Do 6fπ and 6gπ cross in CB¹⁰⁺?

An electron in ℝ³ has H = −½Δ − 6/r_A − 5/r_B in atomic units, with A and B fixed R apart. In ξ = (r_A+r_B)/R and η = (r_B−r_A)/R, the level 6fπ has axial angular momentum m = 1, 2 nodes in ξ and 2 nodes in η, and 6gπ has m = 1, one node in ξ and 3 nodes in η (the names are those of the united atom). Are their energies E(R) ever equal?

Bounds are rounded outwards (lower ones down, upper ones up). The column "apart by at least" and the percentage come from the printed bounds.

6fπ starts from charge 11's 6f as −121/72 − 0.08003R². 4pπ, 5dπ and 6fπ never cross, so at large R they end at −9/8 (n = 4 on A), −25/32 (n = 4 on B) and −18/25 (n = 5 on A), 6fπ with parabolic numbers n₁ = 2, n₂ = 1. There it is about −18/25 − 5/R + 25/(4R²).
6gπ starts from charge 11's 6g as −121/72 − 0.04123R². 3pπ, 4dπ, 5fπ and 6gπ never cross, so at large R they end at −2 (n = 3 on A), −25/18 (n = 3 on B), −9/8 (n = 4 on A) and −25/32 (n = 4 on B), 6gπ with parabolic numbers n₁ = 1, n₂ = 1. There it is about −25/32 − 6/R.
These series put 6fπ lower at small R and 6gπ lower at large R.

With E = −2p²/R², 2r_Ar_B(H−E) is the sum of X = −∂(ξ²−1)∂ + 1/(ξ²−1) + p²(ξ²−1) − 11Rξ on ξ > 1 and Y = −∂(1−η²)∂ + 1/(1−η²) + p²(1−η²) − Rη on |η| < 1. 6fπ pairs X's third eigenvalue α with Y's third β, and 6gπ the second with the fourth. As α + β grows with p and vanishes at the level, a level is above a trial energy exactly when its α + β > 0 there. On Laguerre and Legendre series, X and Y are diagonal plus a sum of squares. Dropping the squares beyond a cut gives exact floors under α and β, and zeroing the coefficients beyond it gives ceilings.
At R = 1.2 and p = 1.125, 6fπ has α ≤ −12.77 and β ≤ 12.69, so α + β ≤ −0.08; 6gπ has α ≥ −20.46 and β ≥ 20.66, so α + β ≥ 0.2. So 6fπ < −2(1.125/1.2)² < 6gπ.
At R = 2 and p = 1.9, 6fπ has α ≥ −13.4 and β ≥ 13.9, so α + β ≥ 0.5; 6gπ has α ≤ −22.4 and β ≤ 22.0, so α + β ≤ −0.4. So 6gπ < −2(1.9/2)² < 6fπ.
Hence they cross between 1.2 and 2. At 2, cuts at N Laguerre and L Legendre terms give:
N | L | 6gπ | 6fπ | apart by at least | time
4 | 5 | [−1.98, −1.83] | [−1.78, −1.73] | 0.05 | 20 ms
5 | 7 | [−1.8437, −1.8434] | [−1.7663, −1.7660] | 0.0771 | 20 ms

Bisecting [1.2, 2], with cuts that enclose each level to 1/30 of their difference before rounding:
R | 6fπ | 6gπ | lower | N, L (each the larger of the two levels')
1.5 | [−1.7769, −1.7767] | [−1.7787, −1.7786] | 6gπ | 6, 7
1.4 | [−1.7745, −1.7744] | [−1.7662, −1.7660] | 6fπ | 6, 7
1.45 | [−1.7759, −1.7757] | [−1.7724, −1.7722] | 6fπ | 6, 7
1.48 | [−1.77642, −1.77641] | [−1.77610, −1.77609] | 6fπ | 6, 8
1.49 | [−1.77660, −1.77658] | [−1.77738, −1.77736] | 6gπ | 6, 8
1.485 | [−1.77651, −1.77650] | [−1.77674, −1.77673] | 6gπ | 6, 8
1.482 | [−1.77646, −1.77645] | [−1.77636, −1.77635] | 6fπ | 7, 8
A crossing lies in [1.482, 1.485], a range of 0.20%. The product RE falls as R grows, by the virial theorem, so the energy there is between 1.485×(−1.7766)/1.482 ≥ −1.7802 and 1.482×(−1.7764)/1.485 ≤ −1.7728, using long cuts for 6fπ's floor at 1.485 and its ceiling at 1.482.

There, uncertified, 6fπ has kinetic energy 1.80, ⟨ξ⟩ = 2.86 and ⟨η⟩ = −0.02 in its eigenfunctions of X and Y, and 6gπ has 1.96, 3.13 and −0.02, so the slopes differ by 0.16/1.48 ≈ 0.11. Both have m = 1, yet the non-crossing rule fails, because α is a further conserved quantity: about −13.1 for 6fπ and −21.0 for 6gπ.

Since RE falls, on a stretch [x, y] the difference 6fπ − 6gπ is at least (y × 6fπ's floor at y − x × 6gπ's ceiling at x)/y:
on [3.43, 4], (3.43×1.91 − 4×1.59)/4 ≥ 0.0478;
on [3.04, 3.43], (3.04×1.91 − 3.43×1.65)/3.43 ≥ 0.0428;
on [2.76, 3.04], (2.76×1.9 − 3.04×1.69)/3.04 ≥ 0.0350;
on [2.55, 2.76], (2.55×1.89 − 2.76×1.71)/2.76 ≥ 0.0361;
on [2.39, 2.55], (2.39×1.88 − 2.55×1.73)/2.55 ≥ 0.0320;
on [2.26, 2.39], (2.26×1.87 − 2.39×1.75)/2.39 ≥ 0.0182;
on [2.16, 2.26], (2.16×1.86 − 2.26×1.76)/2.26 ≥ 0.0176;
on [2, 2.003], (2×1.843 − 2.003×1.767)/2.003 ≥ 0.0732.
With 2 more such stretches, not shown, that excludes a crossing from 2 to 4.